Which types of cubic operator raise the lower bound

Example 1: CaAs at 2.90 Å (doublet), in 6-31G

CaAs, with its nuclei 2.90 Å apart along z. We keep 7 electrons in 21 localized ROHF/6-31G orbitals of the doublet, and freeze 46 core electrons. Filled in Hartree–Fock: 1 = σ(Ca–As), 2 = s(As), 3 = px(As). Half filled: 4 = py(As). Empty: 5 = py(Ca), 6 = px(Ca), 7 = pz(Ca), 8 = σ*(Ca–As). Outer (empty, and beyond the valence shells): 9–12 = s, px, py, pz on Ca; 13–21 = s, px, py, pz, dxy, dyz, dz², dxz, dx²−y² on As.

H is the Hamiltonian in these orbitals, defined by its integrals rounded to doubles, and E₀ is its lowest doublet energy, in this finite basis and not the continuum. Energies are in millihartree, measured from the Hartree–Fock energy, rounded to −2910.50331 hartree. Hartree–Fock means the solution that our iterations reach, which need not be the lowest. Bounds are proved, rounding errors included, and other numbers are only computed. The bounds are rounded outwards, and the windows between them come from the printed numbers, as do percentages. A solve can stop short of its optimum, usually by under 0.1 millihartree, so two solves of the same program can differ slightly.

A lower bound L comes from a semidefinite program that writes H − L as a sum of squares, plus terms that vanish at this electron number and spin. The P, Q and G conditions supply the squares O†O in which O is a sum of terms a_p a_q (P), of terms a†_p a†_q (Q), or of terms a†_p a_q and a constant (G). The T2′ condition supplies (C + u)†(C + u) + (C + v)(C + v)†, whose three-body parts cancel. Here C is a sum of cubic terms a†_p a_q a_r, and u and v are sums of single annihilators. We take the state with S_z = S, and use the terms of T2′ that change S_z by ½. The dual program minimizes the energy over one- and two-electron density matrices that give the vanishing terms a zero mean and no allowed square a negative one. No real state need have these relaxed density matrices. A square's mean is a quadratic form in its coefficients, so each condition says that this form's matrix has no negative eigenvalue. To write it, we normal-order the terms with respect to Hartree–Fock, and count distinct products of spin-orbital operators as orthonormal.

An upper bound comes from a trial state, for which we try two or more choices of orbitals and starting point, suggested by a rough solve with T2′, and keep the most promising. Apart from the bound, we compute the state's second-order perturbation correction, from a random sample of its terms if there are too many to sum.

A selected-CI trial state of about 500,000 determinants in natural orbitals gives E₀ ≤ −85.7, and second-order perturbation theory would lower its energy by less than 0.01. P, Q and G give E₀ ≥ −106.7, so the window between the bounds is 21.0 wide.

The whole T2′ matrix has rows for 21³ = 9261 index triples pqr. It gives E₀ ≥ −88.0, a window of 2.3. We now build it up by type, with u and v ranging over all orbitals. We sort the orbitals into classes: c = 1, 8 (most correlated, with an occupation in the trial state more than 0.2 from Hartree–Fock's); f = 2, 3 (other filled); h = 4 (half filled); e = 5–7 (other empty valence); o = 9–21 (outer). A pattern such as o†co stands for the terms a†_p a_q a_r with p in o, one of q and r in c and the other in o, and ∗ is any orbital. Each round tries adding each of several patterns, and keeps the one that gains most per new triple. We stop after 11 rounds, or sooner if we have 94% of the whole matrix's gain or fewer than three candidates.

Before trying a change, we find the lowest and the fifth-lowest eigenvalue of the enlarged T2′ matrix at the present relaxed density matrices, in thousandths. A negative eigenvalue is a violation, and any above −0.05 is shown as 0.

We consider the patterns with at most one ∗. A round's candidates are those that hold under 45% of all triples and would add something, counting as one any that would add the same triples. If that makes 20 or more, we cut them down to those that would add at least 10% to our triples, or at least 2% of all triples. If there are more than twelve candidates, we make a quick estimate of the lowest eigenvalue with each, and try the seven with the lowest ratio of that to (new triples)^0.6, and four others at random.

Round 1. We try 11 of the 114 candidates.
pattern | new triples | lowest eigenvalue | fifth
f†c∗ | 160 | −3.9 | 0
f†he | 12 | 0 | 0
h†c∗ | 80 | −3.3 | 0
h†ff | 4 | 0 | 0
o†fh | 52 | 0 | 0
o†f∗ | 1040 | −0.4 | 0
o†eo | 1014 | 0 | 0
∗†cf | 168 | −0.3 | 0
∗†ff | 84 | −0.2 | 0
∗†fo | 1092 | −0.3 | 0
∗†ho | 546 | −0.4 | 0
Gains (here and below, from the unrounded bounds), largest first: f†c∗ 0.04, h†ff 0.01, f†he 0.01, o†fh 0.01, o†eo 0.01, ∗†cf 0.01, ∗†ff 0.01, h†c∗ 0.00, o†f∗ 0.00, ∗†fo 0.00, ∗†ho 0.00.
We add h†ff, which makes 4 triples and gives E₀ ≥ −106.6, a window of 20.9.

Round 2, with h†ff. We try 11 of the 113 candidates.
pattern | new triples | lowest eigenvalue | fifth
c†fh | 8 | 0 | 0
c†he | 12 | 0 | 0
f†ch | 8 | 0 | 0
f†c∗ | 160 | −3.9 | 0
h†cf | 8 | 0 | 0
h†c∗ | 80 | −3.3 | 0
o†f∗ | 1040 | −0.4 | 0
o†h∗ | 533 | −0.4 | 0
∗†cf | 168 | −0.3 | 0
∗†ff | 80 | −0.2 | 0
∗†ho | 546 | −0.4 | 0
Gains, largest first: f†c∗ 0.04, c†fh 0.00, c†he 0.00, f†ch 0.00, h†cf 0.00, h†c∗ 0.00, o†f∗ 0.00, o†h∗ 0.00, ∗†cf 0.00, ∗†ff 0.00, ∗†ho 0.00.
We add f†c∗, which makes 164 triples and gives E₀ ≥ −106.6, a window of 20.9.

Round 3, with h†ff and f†c∗. We try 11 of the 81 candidates.
pattern | new triples | lowest eigenvalue | fifth
c†ce | 24 | −0.3 | 0
c†c∗ | 160 | −4.0 | −1.1
c†fe | 24 | −1.4 | 0
c†f∗ | 160 | −2.7 | −1.0
f†fe | 24 | −1.7 | −0.4
f†ee | 18 | −2.4 | 0
h†c∗ | 80 | −4.5 | 0
e†cf | 24 | −1.2 | 0
o†h∗ | 533 | −0.4 | 0
∗†cf | 152 | −3.5 | −1.6
∗†ce | 228 | −2.6 | −0.4
Gains, largest first: ∗†cf 0.23, c†c∗ 0.14, c†f∗ 0.12, ∗†ce 0.05, f†ee 0.03, c†fe 0.02, f†fe 0.02, e†cf 0.02, h†c∗ 0.01, c†ce 0.00, o†h∗ 0.00.
We add f†ee, which makes 182 triples and gives E₀ ≥ −106.6, a window of 20.9.

Round 4, with h†ff, f†c∗ and f†ee. We try 11 of the 78 candidates.
pattern | new triples | lowest eigenvalue | fifth
c†c∗ | 160 | −4.3 | −1.1
c†fe | 24 | −1.3 | −0.3
c†fo | 104 | −0.5 | 0
f†fe | 24 | −2.0 | −0.6
f†eo | 156 | −0.7 | 0
h†c∗ | 80 | −2.9 | −0.2
h†h∗ | 41 | −1.8 | −0.1
e†cf | 24 | −1.3 | −0.7
∗†cf | 152 | −4.2 | −1.5
∗†co | 988 | −1.6 | −0.8
∗†oo | 3549 | −0.9 | −0.1
Gains, largest first: ∗†cf 0.27, c†c∗ 0.19, ∗†co 0.04, f†fe 0.03, h†c∗ 0.03, h†h∗ 0.03, c†fe 0.02, e†cf 0.02, c†fo 0.01, f†eo 0.01, ∗†oo 0.01.
We add ∗†cf, which makes 334 triples and gives E₀ ≥ −106.3, a window of 20.6.

Round 5, with h†ff, f†c∗, f†ee and ∗†cf. We try 11 of the 69 candidates.
pattern | new triples | lowest eigenvalue | fifth
f†f∗ | 144 | −3.9 | −2.7
e†fe | 36 | −2.5 | −0.4
e†f∗ | 216 | −5.4 | −1.1
e†oo | 507 | −0.2 | 0
e†o∗ | 1131 | −2.3 | −0.6
o†he | 78 | −0.5 | −0.1
o†h∗ | 533 | −1.0 | −0.4
∗†cc | 76 | −2.9 | −1.2
∗†ff | 80 | −5.1 | −1.1
∗†fh | 84 | −3.7 | −0.5
∗†fe | 252 | −5.3 | −2.6
Gains, largest first: ∗†fe 0.54, ∗†ff 0.47, f†f∗ 0.31, e†f∗ 0.26, ∗†cc 0.22, e†o∗ 0.18, o†h∗ 0.10, e†fe 0.09, ∗†fh 0.05, o†he 0.02, e†oo 0.00.
We add ∗†ff, which makes 414 triples and gives E₀ ≥ −105.8, a window of 20.1.

Round 6, with h†ff, f†c∗, f†ee, ∗†cf and ∗†ff. We try 11 of the 64 candidates.
pattern | new triples | lowest eigenvalue | fifth
c†c∗ | 144 | −5.0 | −1.5
c†f∗ | 136 | −1.6 | −0.9
f†f∗ | 136 | −4.9 | −1.4
h†f∗ | 68 | −4.3 | −0.4
e†h∗ | 123 | −4.2 | −0.8
o†f∗ | 884 | −2.4 | −1.9
o†he | 78 | −0.7 | −0.3
∗†cc | 76 | −4.3 | −1.3
∗†co | 988 | −3.3 | −1.0
∗†fh | 84 | −6.1 | −1.6
∗†fe | 252 | −7.0 | −3.8
Gains, largest first: o†f∗ 1.0, ∗†fe 1.0, ∗†fh 0.99, ∗†cc 0.68, ∗†co 0.67, c†c∗ 0.56, f†f∗ 0.39, e†h∗ 0.28, h†f∗ 0.22, c†f∗ 0.17, o†he 0.11.
We add ∗†fh, which makes 498 triples and gives E₀ ≥ −104.8, a window of 19.1.

Round 7, with h†ff, f†c∗, f†ee, ∗†cf, ∗†ff and ∗†fh. We try 11 of the 62 candidates.
pattern | new triples | lowest eigenvalue | fifth
c†c∗ | 144 | −5.7 | −3.0
c†ho | 52 | −0.2 | −0.1
c†h∗ | 74 | −3.8 | −0.6
c†e∗ | 234 | −7.4 | −2.6
f†f∗ | 128 | −5.0 | −1.7
o†cc | 52 | −0.9 | −0.3
o†he | 78 | −1.2 | −0.5
∗†cc | 76 | −5.1 | −1.5
∗†ch | 76 | −5.1 | −1.9
∗†co | 988 | −3.1 | −1.2
∗†fe | 252 | −9.5 | −4.4
Gains, largest first: ∗†fe 1.3, ∗†cc 1.1, c†c∗ 0.86, ∗†co 0.86, c†e∗ 0.72, ∗†ch 0.68, f†f∗ 0.62, o†he 0.25, o†cc 0.20, c†h∗ 0.18, c†ho 0.01.
We add ∗†cc, which makes 574 triples and gives E₀ ≥ −103.8, a window of 18.1.

Round 8, with h†ff, f†c∗, f†ee, ∗†cf, ∗†ff, ∗†fh and ∗†cc. We try 11 of the 55 candidates.
pattern | new triples | lowest eigenvalue | fifth
c†c∗ | 136 | −6.9 | −1.5
c†fo | 104 | −0.4 | −0.2
c†h∗ | 74 | −6.6 | −0.6
c†o∗ | 754 | −2.7 | −0.6
h†c∗ | 68 | −16.9 | −1.8
o†ho | 338 | −0.7 | −0.4
∗†ch | 76 | −16.9 | −5.1
∗†ce | 228 | −7.7 | −3.4
∗†fe | 252 | −9.1 | −3.8
∗†he | 126 | −5.9 | −2.2
∗†eo | 1638 | −1.0 | −0.7
Gains, largest first: ∗†ch 2.2, ∗†ce 1.5, ∗†fe 1.5, ∗†he 0.93, c†c∗ 0.80, h†c∗ 0.69, c†o∗ 0.56, ∗†eo 0.53, c†h∗ 0.30, o†ho 0.24, c†fo 0.10.
We add ∗†ch, which makes 650 triples and gives E₀ ≥ −101.6, a window of 15.9.

Round 9, with h†ff, f†c∗, f†ee, ∗†cf, ∗†ff, ∗†fh, ∗†cc and ∗†ch. We try 11 of the 52 candidates.
pattern | new triples | lowest eigenvalue | fifth
c†e∗ | 234 | −9.9 | −3.2
c†o∗ | 754 | −2.4 | −0.6
f†fo | 104 | −0.7 | −0.4
f†f∗ | 128 | −5.4 | −1.8
f†e∗ | 192 | −6.1 | −2.0
f†o∗ | 650 | −3.5 | −1.3
h†e∗ | 117 | −5.2 | −1.0
e†c∗ | 192 | −7.0 | −1.7
e†h∗ | 99 | −7.6 | −1.1
∗†ce | 228 | −12.2 | −3.7
∗†he | 126 | −9.0 | −2.7
Gains, largest first: ∗†he 1.6, ∗†ce 1.6, c†e∗ 1.3, e†h∗ 0.96, f†f∗ 0.80, e†c∗ 0.79, f†e∗ 0.66, f†o∗ 0.63, c†o∗ 0.62, h†e∗ 0.45, f†fo 0.27.
We add ∗†he, which makes 776 triples and gives E₀ ≥ −100.0, a window of 14.3.

Round 10, with h†ff, f†c∗, f†ee, ∗†cf, ∗†ff, ∗†fh, ∗†cc, ∗†ch and ∗†he. We try 11 of the 48 candidates.
pattern | new triples | lowest eigenvalue | fifth
c†eo | 156 | −0.3 | 0
c†e∗ | 222 | −9.2 | −2.2
c†oo | 338 | −0.4 | 0
f†f∗ | 128 | −6.9 | −1.6
f†e∗ | 180 | −7.0 | −1.3
f†oo | 338 | −1.1 | −0.4
e†c∗ | 192 | −6.1 | −1.8
e†e∗ | 333 | −7.6 | −2.5
∗†ce | 228 | −10.7 | −2.8
∗†fe | 252 | −8.9 | −3.5
∗†ho | 546 | −2.8 | −1.2
Gains, largest first: ∗†fe 2.0, ∗†ce 1.8, e†e∗ 1.5, c†e∗ 1.2, f†f∗ 0.94, e†c∗ 0.91, ∗†ho 0.90, f†e∗ 0.61, f†oo 0.18, c†oo 0.06, c†eo 0.05.
We add ∗†fe, which makes 1028 triples and gives E₀ ≥ −98.0, a window of 12.3.

Round 11, with h†ff, f†c∗, f†ee, ∗†cf, ∗†ff, ∗†fh, ∗†cc, ∗†ch, ∗†he and ∗†fe. We try 11 of the 37 candidates.
pattern | new triples | lowest eigenvalue | fifth
c†co | 104 | −1.8 | −0.2
c†c∗ | 128 | −4.7 | −1.2
c†e∗ | 198 | −10.8 | −1.4
e†c∗ | 192 | −4.9 | −0.9
e†e∗ | 297 | −5.8 | −1.2
o†c∗ | 832 | −2.9 | −1.4
o†fo | 676 | −2.1 | −1.6
o†ho | 338 | −1.4 | −0.9
o†ee | 117 | −0.6 | −0.3
∗†ce | 228 | −10.0 | −2.9
∗†ee | 171 | −2.4 | −0.5
Gains, largest first: ∗†ce 1.7, o†c∗ 1.5, o†fo 1.4, c†c∗ 1.1, c†e∗ 0.99, e†c∗ 0.88, e†e∗ 0.84, o†ho 0.78, c†co 0.56, ∗†ee 0.46, o†ee 0.22.
We add c†c∗, which makes 1156 triples and gives E₀ ≥ −96.9, a window of 11.2.

So 12% of the triples gain 9.8 of the possible 18.7, or 52%.

Example 2: CaN at 2.02 Å (doublet), in 6-31G**

The definitions and methods carry over from above, with every symbol now referring to this example.

CaN, with its nuclei 2.02 Å apart along z. We keep 7 electrons in 26 localized ROHF/6-31G** orbitals of the doublet, and freeze 20 core electrons. Filled in Hartree–Fock: 1 = σ(Ca–N), 2 = px(N), 3 = py(N). Half filled: 4 = s(Ca). Empty: 5 = px(Ca), 6 = py(Ca), 7 = sp(Ca), 8 = pz(N). Outer (empty, and beyond the valence shells): 9–17 = s, px, py, pz, dxy, dyz, dz², dxz, dx²−y² on Ca; 18–26 = s, px, py, pz, dxy, dyz, dz², dxz, dx²−y² on N.

Energies are in millihartree, measured from the Hartree–Fock energy, rounded to −730.96144 hartree.

A selected-CI trial state of about 1 million determinants in natural orbitals gives E₀ ≤ −223.1, and second-order perturbation theory would lower its energy by less than 0.01. P, Q and G give E₀ ≥ −271.7, so the window between the bounds is 48.6 wide.

The whole T2′ matrix has rows for 26³ = 17576 index triples pqr. It gives E₀ ≥ −226.8, a window of 3.7. We now build it up by type, with u and v ranging over all orbitals. We sort the orbitals into classes: n = 2, 3 (filled, on one atom); f = 1 (other filled); h = 4 (half filled); e = 5–8 (empty valence); o = 9–26 (outer). A pattern such as o†no stands for the terms a†_p a_q a_r with p in o, one of q and r in n and the other in o, and ∗ is any orbital.

We consider the patterns with at most one ∗.

Round 1. We try 11 of the 113 candidates.
pattern | new triples | lowest eigenvalue | fifth
h†nn | 4 | −6.7 | 0
h†ne | 16 | 0 | 0
h†n∗ | 100 | −16.0 | 0
h†oo | 324 | 0 | 0
o†nf | 72 | 0 | 0
o†no | 1296 | −1.3 | −0.6
∗†nn | 104 | −8.3 | 0
∗†nh | 104 | −1.9 | 0
∗†ne | 416 | −2.4 | 0
∗†no | 1872 | −1.6 | −1.3
∗†he | 208 | 0 | 0
Gains (here and below, from the unrounded bounds), largest first: ∗†no 0.78, o†no 0.49, h†n∗ 0.01, h†nn 0.00, h†ne 0.00, h†oo 0.00, o†nf 0.00, ∗†nn 0.00, ∗†nh 0.00, ∗†ne 0.00, ∗†he 0.00.
We add ∗†no, which makes 1872 triples and gives E₀ ≥ −270.9, a window of 47.8.

Round 2, with ∗†no. We try 11 of the 33 candidates.
pattern | new triples | lowest eigenvalue | fifth
n†eo | 288 | −1.4 | −0.1
n†e∗ | 384 | −2.8 | −0.3
f†e∗ | 192 | −3.0 | −0.3
h†e∗ | 192 | −2.2 | −0.1
e†e∗ | 768 | −2.9 | −0.6
o†fo | 648 | −2.0 | −0.4
o†ho | 648 | −0.5 | −0.2
o†ee | 288 | −0.1 | 0
∗†ne | 416 | −4.3 | −0.3
∗†fe | 208 | −1.4 | −0.4
∗†ee | 416 | −1.2 | 0
Gains, largest first: f†e∗ 0.81, o†fo 0.66, ∗†ne 0.50, e†e∗ 0.41, n†e∗ 0.38, ∗†fe 0.37, h†e∗ 0.09, n†eo 0.07, o†ho 0.06, o†ee 0.04, ∗†ee 0.04.
We add f†e∗, which makes 2064 triples and gives E₀ ≥ −270.1, a window of 47.0.

Round 3, with ∗†no and f†e∗. We try 11 of the 27 candidates.
pattern | new triples | lowest eigenvalue | fifth
n†eo | 288 | −3.3 | −0.1
n†e∗ | 384 | −4.7 | −0.2
n†o∗ | 1080 | −4.8 | −0.4
f†oo | 324 | −2.7 | −0.1
f†o∗ | 396 | −2.8 | −0.2
e†eo | 576 | −2.0 | −0.4
e†e∗ | 768 | −4.2 | −0.7
o†n∗ | 504 | −2.1 | −0.5
o†h∗ | 918 | −1.6 | −0.2
∗†ne | 400 | −4.6 | −0.7
∗†ho | 936 | −2.1 | −0.2
Gains, largest first: n†o∗ 1.6, e†e∗ 1.1, n†e∗ 0.85, o†n∗ 0.85, ∗†ne 0.74, f†o∗ 0.64, f†oo 0.53, n†eo 0.37, e†eo 0.35, ∗†ho 0.34, o†h∗ 0.18.
We add n†e∗, which makes 2448 triples and gives E₀ ≥ −269.2, a window of 46.1.

Round 4, with ∗†no, f†e∗ and n†e∗. We try 11 of the 25 candidates.
pattern | new triples | lowest eigenvalue | fifth
f†oo | 324 | −4.5 | −0.2
f†o∗ | 396 | −4.5 | −0.3
e†e∗ | 768 | −5.9 | −2.1
e†o∗ | 2160 | −4.8 | −0.8
o†n∗ | 504 | −2.0 | −0.4
o†fo | 648 | −3.8 | −0.4
o†f∗ | 918 | −4.1 | −0.6
o†eo | 2592 | −1.7 | −0.9
o†oo | 5832 | −1.2 | −0.5
∗†ne | 368 | −4.6 | −1.9
∗†fo | 936 | −4.2 | −0.9
Gains, largest first: o†f∗ 4.0, ∗†fo 3.8, o†fo 2.9, e†o∗ 2.6, o†eo 2.2, e†e∗ 2.0, f†o∗ 1.8, f†oo 1.7, o†oo 1.1, o†n∗ 1.0, ∗†ne 0.86.
We add f†oo, which makes 2772 triples and gives E₀ ≥ −267.5, a window of 44.4.

Round 5, with ∗†no, f†e∗, n†e∗ and f†oo. We try 11 of the 23 candidates.
pattern | new triples | lowest eigenvalue | fifth
n†oo | 648 | −2.9 | −0.2
n†o∗ | 792 | −3.6 | −0.3
e†eo | 576 | −3.4 | −0.5
e†e∗ | 768 | −7.0 | −1.8
o†fo | 648 | −3.0 | −0.3
o†f∗ | 918 | −3.4 | −0.6
o†ee | 288 | −0.5 | −0.1
o†eo | 2592 | −1.8 | −0.7
o†e∗ | 3456 | −3.7 | −1.5
∗†ne | 368 | −4.5 | −1.6
∗†ho | 936 | −2.8 | −0.3
Gains, largest first: o†e∗ 4.3, o†f∗ 3.4, e†e∗ 2.6, o†fo 2.4, o†eo 2.3, n†o∗ 1.9, n†oo 1.5, e†eo 1.4, ∗†ne 1.1, ∗†ho 1.0, o†ee 0.28.
We add o†f∗, which makes 3690 triples and gives E₀ ≥ −264.1, a window of 41.0.

Round 6, with ∗†no, f†e∗, n†e∗, f†oo and o†f∗. We try 11 of the 17 candidates.
pattern | new triples | lowest eigenvalue | fifth
n†o∗ | 792 | −1.6 | −0.2
e†eo | 576 | −2.0 | −0.4
e†e∗ | 768 | −8.7 | −2.0
e†o∗ | 2160 | −3.0 | −0.8
o†n∗ | 432 | −1.4 | −1.0
o†eo | 2592 | −1.4 | −0.6
o†oo | 5832 | −0.7 | −0.4
∗†ne | 368 | −5.3 | −1.4
∗†ho | 936 | −2.3 | −0.5
∗†ee | 368 | −2.1 | −0.6
∗†eo | 3312 | −2.7 | −0.8
Gains, largest first: ∗†eo 4.2, e†e∗ 3.4, o†eo 3.1, e†o∗ 3.0, ∗†ne 2.3, o†n∗ 2.3, e†eo 1.6, n†o∗ 1.5, o†oo 1.3, ∗†ho 1.2, ∗†ee 1.1.
We add ∗†ne, which makes 4058 triples and gives E₀ ≥ −261.8, a window of 38.7.

Round 7, with ∗†no, f†e∗, n†e∗, f†oo, o†f∗ and ∗†ne. We try 11 of the 15 candidates.
pattern | new triples | lowest eigenvalue | fifth
n†o∗ | 792 | −1.5 | −0.2
h†o∗ | 540 | −1.1 | −0.7
e†eo | 576 | −1.6 | −0.3
e†e∗ | 704 | −7.0 | −1.9
e†o∗ | 2160 | −2.7 | −0.9
o†ho | 648 | −0.4 | −0.2
o†eo | 2592 | −1.1 | −0.6
o†oo | 5832 | −0.6 | −0.4
∗†ho | 936 | −2.1 | −0.5
∗†ee | 368 | −2.8 | −1.4
∗†eo | 3312 | −2.4 | −1.1
Gains, largest first: ∗†eo 4.6, e†e∗ 3.5, e†o∗ 3.2, o†eo 3.2, e†eo 1.6, o†oo 1.6, n†o∗ 1.5, ∗†ho 1.5, ∗†ee 1.5, h†o∗ 0.94, o†ho 0.55.
We add e†e∗, which makes 4762 triples and gives E₀ ≥ −258.3, a window of 35.2.

Round 8, with ∗†no, f†e∗, n†e∗, f†oo, o†f∗, ∗†ne and e†e∗.
pattern | new triples | lowest eigenvalue | fifth
n†oo | 648 | −1.0 | −0.2
n†o∗ | 792 | −1.4 | −0.2
h†o∗ | 540 | −1.1 | −0.5
e†oo | 1296 | −0.4 | −0.1
e†o∗ | 1584 | −1.1 | −0.3
o†ho | 648 | −1.2 | −0.3
o†h∗ | 882 | −1.9 | −0.8
o†eo | 2592 | −1.6 | −0.7
o†e∗ | 3024 | −2.4 | −1.1
o†oo | 5832 | −1.1 | −0.6
∗†ho | 936 | −2.6 | −1.1
∗†eo | 2736 | −1.7 | −0.9
Gains, largest first: o†e∗ 4.9, ∗†eo 3.6, o†eo 3.3, o†oo 2.8, ∗†ho 1.9, n†o∗ 1.5, e†o∗ 1.5, o†h∗ 1.4, n†oo 1.1, h†o∗ 0.94, o†ho 0.77, e†oo 0.69.
We add ∗†ho, which makes 5698 triples and gives E₀ ≥ −256.4, a window of 33.3.

Round 9, with ∗†no, f†e∗, n†e∗, f†oo, o†f∗, ∗†ne, e†e∗ and ∗†ho.
pattern | new triples | lowest eigenvalue | fifth
n†oo | 648 | −0.9 | −0.2
n†o∗ | 720 | −0.9 | −0.2
h†o∗ | 504 | −1.0 | −0.5
e†oo | 1296 | −0.4 | −0.2
e†o∗ | 1440 | −0.5 | −0.3
o†eo | 2592 | −1.6 | −0.8
o†e∗ | 3024 | −2.0 | −1.1
o†oo | 5832 | −0.7 | −0.5
∗†eo | 2736 | −1.6 | −0.9
Gains, largest first: o†e∗ 4.8, ∗†eo 3.9, o†eo 3.6, o†oo 2.8, n†o∗ 1.4, n†oo 1.2, e†o∗ 1.2, e†oo 0.74, h†o∗ 0.62.
We add n†o∗, which makes 6418 triples and gives E₀ ≥ −255.0, a window of 31.9.

Round 10, with ∗†no, f†e∗, n†e∗, f†oo, o†f∗, ∗†ne, e†e∗, ∗†ho and n†o∗.
pattern | new triples | lowest eigenvalue | fifth
h†o∗ | 504 | −1.0 | −0.6
e†oo | 1296 | −0.6 | −0.3
e†o∗ | 1440 | −0.7 | −0.3
o†eo | 2592 | −1.6 | −0.8
o†e∗ | 3024 | −2.1 | −1.0
o†oo | 5832 | −0.7 | −0.5
∗†eo | 2736 | −1.7 | −0.9
Gains, largest first: o†e∗ 5.2, ∗†eo 4.3, o†eo 4.0, o†oo 2.8, e†o∗ 1.7, e†oo 1.2, h†o∗ 0.71.
We add o†e∗, which makes 9442 triples and gives E₀ ≥ −249.8, a window of 26.7.

Round 11, with ∗†no, f†e∗, n†e∗, f†oo, o†f∗, ∗†ne, e†e∗, ∗†ho, n†o∗ and o†e∗.
pattern | new triples | lowest eigenvalue | fifth
h†o∗ | 504 | −0.9 | −0.5
e†oo | 1296 | −0.5 | −0.2
e†o∗ | 1440 | −0.5 | −0.2
o†oo | 5832 | −0.5 | −0.3
Gains, largest first: o†oo 2.2, e†o∗ 1.7, e†oo 1.3, h†o∗ 0.78.
We add h†o∗, which makes 9946 triples and gives E₀ ≥ −249.0, a window of 25.9.

So 57% of the triples gain 22.7 of the possible 44.9, or 51%.